Weighted cluster bounds for the extended Hubbard model on the plaquette ladder at n = 1/4

Spin-½ electrons move on an infinite one-dimensional lattice with sites A, B, C and D in each cell. Each cell's bonds, with the far end's cell offset in brackets, are of three types:
  α (in plaquettes): A–B, C–D, with t = 1, V = 0.5
  β (in plaquettes): A–C, B–D, with t = 1, V = 0.5
  γ (between plaquettes): B–A(1), D–C(1), with t = 0.7, V = 0.35
Each site has three bonds.

  H = Σ_bonds [−t T_ij + V n_i n_j] + Σ_sites U d_i,

with T_ij = Σ_σ (c†_iσ c_jσ + h.c.), n_i = n_i↑ + n_i↓ and d_i = n_i↑ n_i↓. Here U = 4. There are n = 1/4 electrons per site, or 1 per cell, and e is the ground-state energy per site. How well do clusters of 2 to 8 sites bound e from below?

Bounds are rounded outwards (lower ones down, upper ones up), and levels are rounded down unless marked “about”; a tiny safety margin can shift even round values. Unless stated otherwise, gaps and percentages come from the printed numbers.

Single bonds. Sharing each site's terms equally among its bonds writes H − μ Σ n_i, with μ = −3, as a sum of two-site operators h.
  α, 2 per cell: h = −T_12 + 0.5 n_1 n_2 + (4/3)(d_1 + d_2) + (n_1 + n_2). With N = 0 to 4 electrons the lowest levels are 0, 0, 35/12 − (1/12)√601 ≥ 0.8737, 13/3 and 26/3.
  β, 2 per cell: the same h as α.
  γ, 2 per cell: h = −0.7 T_12 + 0.35 n_1 n_2 + (4/3)(d_1 + d_2) + (n_1 + n_2). The levels are 0, 0.3, 1.3578, 13/3 and 121/15.
A cell has ⟨Σ n_i⟩ = 1, so e ≥ [2 × (0) + 2 × (0) + 2 × (0) − 3]/4 = −0.7500.

Upper bounds come from trial states. Uncorrelated sites, filled at random so as to minimize just the on-site terms, have energy 27/640. A Hartree–Fock state in a doubled cell (local spins up to 0.08, hardly any net spin) gives e ≤ −0.5558. Matrix-product states of bond dimension 16, 40 and 100 give e ≤ −0.5766, −0.5783 and −0.5786. A gap is the distance from a lower bound to −0.5786, relative to the energy 27/640 + 0.5786 ≈ 0.6208 gained over the uncorrelated sites.

Anderson's clusters. Averaging a ground state over the lattice's symmetries keeps its energy and gives equivalent terms equal means. All sites are equivalent. So if a cluster operator h has the same total coefficient, for each type of term, as one cell of H − μ Σ n_i, then 4e − μ = ⟨h⟩, which is at least the lowest level λ of h over all sectors of particle number and Sᶻ. Each bound has its own best μ, and a cluster's means refer to a mixture of the lowest states of h with the right density. Several clusters (I, II, …) may share h, and then their λ add. In equal sharing, each of them counts once for every symmetric copy that it has per cell. The table gives the lower bound on e when each total is shared equally, and when the shares are optimized. Sites are named by position, so B1 is site B of cell 1.
row | sites | shape | bonds | largest sector | equal weights | optimized | gap | seconds
(a) | A0 B0 C0; B0 D0 A1 | path; path | 1α 1β; 1β 1γ | 9 | −0.7741 | −0.6751 | 16% | <0.1
(b) | A0 B0 D0 A1 | star | 1α 1β 1γ | 36 | −0.7890 | −0.6751 | 16% | <0.1
(c) | A0 B0 C0 D0 A1 | 4-ring, one dangling site | 2α 2β 1γ | 100 | −0.6687 | −0.6385 | 9.6% | 0.1
(d) | A0 B0 C0 D0 A1 C1 | two 4-rings | 2α 3β 2γ | 400 | −0.6474 | −0.6248 | 7.4% | 0.3
(e) | A0 B0 C0 D0 A1 B1 C1 | two 4-rings, one dangling site | 3α 3β 2γ | 1225 | −0.6616 | −0.6216 | 6.9% | 2
(f) | A0 B0 C0 D0 A1 B1 C1 D1 | three 4-rings | 4α 4β 2γ | 4900 | −0.6548 | −0.6206 | 6.8% | 4
With equal weights (b), (e) and (f) each lose to some smaller cluster. Optimized, (c) with 5 sites beats every equal-weight row.

Number the sites as listed, from 1. Row (a) has bonds α 12, β 13 in I and β 12, γ 13 in II. Its optimized weights, at μ = −2.7, round to
  h on I = −2 T_12 − 1.14 T_13 + 2.66 d_1 + 2.66 d_2 + 2.67 d_3 + n_1 n_2 + 0.5 n_1 n_3 + 3.14 n_1 + 2 n_2 + 1.14 n_3.
  h on II = −0.86 T_12 − 1.4 T_13 + 2.67 d_1 + 2.67 d_2 + 2.67 d_3 + 0.5 n_1 n_2 + 0.7 n_1 n_3 + 2.26 n_1 + 0.86 n_2 + 1.4 n_3.
With 0, 1, 2, … electrons the lowest levels are about 0.000, 0.000, 0.91, 3.82, 8.02, 16.37, 26.55 on I; 0.000, 0.000, 0.78, 3.25, 7.06, 13.61, 21.85 on II. The proved minima give e ≥ [−0.0001 − 0.0001 − 2.7]/4 ≥ −0.6751.

Row (c) has bonds α 12 34, β 13 24, γ 25. Its optimized weights, at μ = −1.95, round to
  h = −1.36 T_12 − 0.64 T_34 − 0.57 T_13 − 1.43 T_24 − 1.4 T_25 + 3.1 d_1 + 5.92 d_2 + 2 d_3 + 3.28 d_4 + 1.7 d_5 + 0.44 n_1 n_2 + 0.56 n_3 n_4 + 0.6 n_1 n_3 + 0.4 n_2 n_4 + 0.7 n_2 n_5 + 1.32 n_1 + 3.41 n_2 + 0.68 n_3 + 1.46 n_4 + 0.93 n_5.
The levels are about 0.00, −0.603, −0.606, 0.54, 2.53, 5.28, 9.24, 14.19, 19.93, 29.18, 42.40. The proved minimum gives e ≥ [−0.6057 − 1.95]/4 ≥ −0.6390. A separate certificate, not shown, has less rounded coefficients, and its own minimum over all particle numbers gives −0.6385.

Row (d) has bonds α 12 34, β 13 24 56, γ 25 46. Its optimized weights, at μ = −2.07, round to
  h = −2(T_12 + T_34)/2 − 0.31 T_13 − 1.89 T_24 + 0.2 T_56 − 1.4(T_25 + T_46)/2 + 3.47(d_1 + d_3)/2 + 10.63(d_2 + d_4)/2 + 1.9(d_5 + d_6)/2 + (n_1 n_2 + n_3 n_4)/2 + 0.32 n_1 n_3 − 0.03 n_2 n_4 + 0.71 n_5 n_6 + 0.7(n_2 n_5 + n_4 n_6)/2 + 1.93(n_1 + n_3)/2 + 5.96(n_2 + n_4)/2 + 0.39(n_5 + n_6)/2.
The levels are about 0.00, −0.428, −0.430, −0.04, 0.91, 2.76, 4.92, 7.64, 10.87, 15.50, 21.04, 31.34, 43.36. The proved minimum gives e ≥ [−0.4300 − 2.07]/4 = −0.6250. A separate certificate with less rounded coefficients gives −0.6248.

Row (f) has bonds α 12 34 56 78, β 13 24 57 68, γ 25 47. In its certificate, at μ = −1.87, h is the sum over rows of the coefficient times the average of the operators.
operators | equal share | mean at equal shares (uncertified) | optimized coefficient, rounded
T_ij on β bonds, total −2:
  T_13, T_68 | 1/2 | 0.29 | 0.28
  T_24, T_57 | 1/2 | 0.67 | −2.28
d_i, total 16:
  d_1, d_3, d_6, d_8 | 1/2 | 0.001 | 1.33
  d_2, d_4, d_5, d_7 | 1/2 | 0.01 | 14.67
n_i n_j on β bonds, total 1:
  n_1 n_3, n_6 n_8 | 1/2 | 0.01 | 0.41
  n_2 n_4, n_5 n_7 | 1/2 | 0.07 | 0.59
n_i, total 7.48:
  n_1, n_3, n_6, n_8 | 1/2 | 0.15 | 0.41
  n_2, n_4, n_5, n_7 | 1/2 | 0.35 | 7.07
The terms that leave no choice add −2(T_12 + T_34 + T_56 + T_78)/4 − 1.4(T_25 + T_47)/2 + (n_1 n_2 + n_3 n_4 + n_5 n_6 + n_7 n_8)/4 + 0.7(n_2 n_5 + n_4 n_7)/2.
The levels are about 0.00, −0.44, −0.612, −0.602, −0.52, −0.23, 0.13, 0.79, 1.56, 3.08, 4.80, 7.96, 11.59, 17.66, 24.26, 32.66, 41.76. The proved minimum gives e ≥ [−0.6123 − 1.87]/4 ≥ −0.6206. Equal weights let ⟨T_24⟩ exceed ⟨T_13⟩ by 0.38, and the optimum brings both to about 0.49.

Reweighting (f) gains 0.0342, or 45% of its gap at equal weights. By the unrounded bounds of separate runs, reweighting only n_i gives 85% of that gain, only T_ij gives 80%, only n_i n_j gives 61% and only d_i gives 36%. Reweighting all but n_i gives 97%, all but T_ij gives 98%, all but n_i n_j gives over 99% and all but d_i gives 95%.

The gap 0.0420 of (f) splits among the terms of H by the difference of their uncertified means:
term | coefficient per site | mean in the bound | in the best trial state | part of the gap
T_ij on α bonds | −0.5 | 0.48988 | 0.46013 | 0.015
T_ij on γ bonds | −0.35 | 0.47668 | 0.39900 | 0.027
d_i | 4 | 0.00468 | 0.00434 | −0.001
n_i n_j on γ bonds | 0.175 | 0.03135 | 0.03851 | 0.001
Three smaller terms, not listed, make up −0.00002.

Result: −0.6206 ≤ e ≤ −0.5786, a gap of 6.8%. The lower bound comes from row (f), as worked above. The best mean-field energy found, −0.5558, is too high by 0.0228 to 0.0648.